Temple and Schur bounds for Cu₆ as an offset stack of two triangles

All 6 sites are Cu²⁺ (s = 1/2). H = Σ J Sᵢ·Sⱼ over 9 bonds (model values, cm⁻¹):
J = 100 on 3–4
J = 60 on 1–2, 5–6
J = 40 on 1–3, 2–3, 4–5, 4–6
J = −10 on 2–4, 3–5
Bound E(S), the lowest energy of total spin S, and find the ground state's spin.

Bounds are rounded outwards (lower ones down, upper ones up), and the squared elements w and the terms of Schur's sum are rounded up. Errors and differences come from the printed numbers.

With S(…) summing spins, H is H₀ = 60 S₁·S₂ + 40 S(1,2)·S₃ + 60 S₅·S₆ + 40 S₄·S(5,6) plus V = −10 S₂·S₄ + 100 S₃·S₄ − 10 S₃·S₅. If S(1,2), S(1,2,3), S(5,6) and S(4,5,6) have spins a, b, c and d, H₀ has Kambe's levels ε = 10 a(a+1) + 20 b(b+1) + 10 c(c+1) + 20 d(d+1) − 120. Piece by piece,
  −10 S₂·S₄ ≥ −10×(1/2)×(1/2) = −2.5
  100 S₃·S₄ ≥ −100×(1/2)×(1/2 + 1) = −75
  −10 S₃·S₅ ≥ −10×(1/2)×(1/2) = −2.5
So V ≥ −2.5 − 75 − 2.5 = −80.

By Weyl, a sector's nth level is at least its nth ε − 80; ρ is this bound for n = 2. Its first Kambe state has ⟨H⟩ = η ≥ E, where each bond of V adds J × projection factors × the dot product of the groups it joins. V's squared elements w to other states follow from 6j symbols, and only nonzero ones are listed. Temple gives E ≥ η − Σw/(ρ − η) if η < ρ. The Schur complement gives E ≥ L if L < ρ and Σ w/(ε − 80 − L) ≤ η − L.

S = 0, 5 multiplets: (a, b, c, d) = (0, 1/2, 0, 1/2) at ε = −90, (0, 1/2, 1, 1/2) at −70, (1, 1/2, 0, 1/2) at −70, (1, 1/2, 1, 1/2) at −50, …
  η = −90 + 0 + 100×(−3/4) + 0 = −165, and ρ = −150.
  To (0, 1/2, 1, 1/2) at −70: w = 10²×3/16 = 18.75
  To (1, 1/2, 0, 1/2) at −70: w = 10²×3/16 = 18.75
  Temple: E ≥ −165 − 37.5/15 ≥ −167.500.
  Schur: L = −167.183 works, as 18.75/17.183 + 18.75/17.183 ≤ 1.0912 + 1.0912 = 2.1824 ≤ 2.183.

S = 1, 9 multiplets: (a, b, c, d) = (0, 1/2, 0, 1/2) at ε = −90, (0, 1/2, 1, 1/2) at −70, (1, 1/2, 0, 1/2) at −70, (1, 1/2, 1, 1/2) at −50, …
  η = −90 + 0 + 100×(1/4) + 0 = −65, and ρ = −150.
  To (0, 1/2, 1, 1/2) at −70: w = 10²×1/48 < 2.084
  To (1, 1/2, 0, 1/2) at −70: w = 10²×1/48 < 2.084
  To (0, 1/2, 1, 3/2) at −10: w = 10²×1/6 < 16.67
  To (1, 3/2, 0, 1/2) at −10: w = 10²×1/6 < 16.67
  Temple fails, as η ≥ ρ.
  Schur: L = −150.05 works, as 2.084/0.05 + 2.084/0.05 + 16.67/60.05 + 16.67/60.05 ≤ 41.68 + 41.68 + 0.2777 + 0.2777 = 83.9154 ≤ 85.05.

S = 2, 5 multiplets: (a, b, c, d) = (0, 1/2, 1, 3/2) at ε = −10, (1, 3/2, 0, 1/2) at −10, (1, 1/2, 1, 3/2) at 10, (1, 3/2, 1, 1/2) at 10, …
  η = −10 + 0 + 100×(1/3)×(3/4) − 10×(1/3)×(3/4) = 12.5. The lowest ε is degenerate, so Weyl's E ≥ −90 stands.

Diagonalization certifies −165.29969 ≤ E(0) ≤ −165.29968. Errors from that upper end, relative to η − E ≈ −165 + 165.29968 = 0.29968, with Schur and Ritz keeping the lowest Kambe states exactly:
  Weyl: ≥ −170 (1568%)
  Temple: ≥ −167.500 (734%)
  1 state: ≥ −167.183 (628%), ≤ −165 (100%)
  3 states: ≥ −165.30008 (0.13%), ≤ −165.29928 (0.13%)
  4 states: ≥ −165.29980 (0.040%), ≤ −165.29937 (0.10%)
Second-order perturbation theory, −165 − 18.75/20 − 18.75/20 ≈ −166.875, is too low by 526% of η − E.

For other spins Weyl gives E(3) ≥ −10 from (1, 3/2, 1, 3/2). So S = 0 is lowest, by between −150.05 + 165.29968 = 15.24968 and −65 + 165.29969 = 100.29969 cm⁻¹.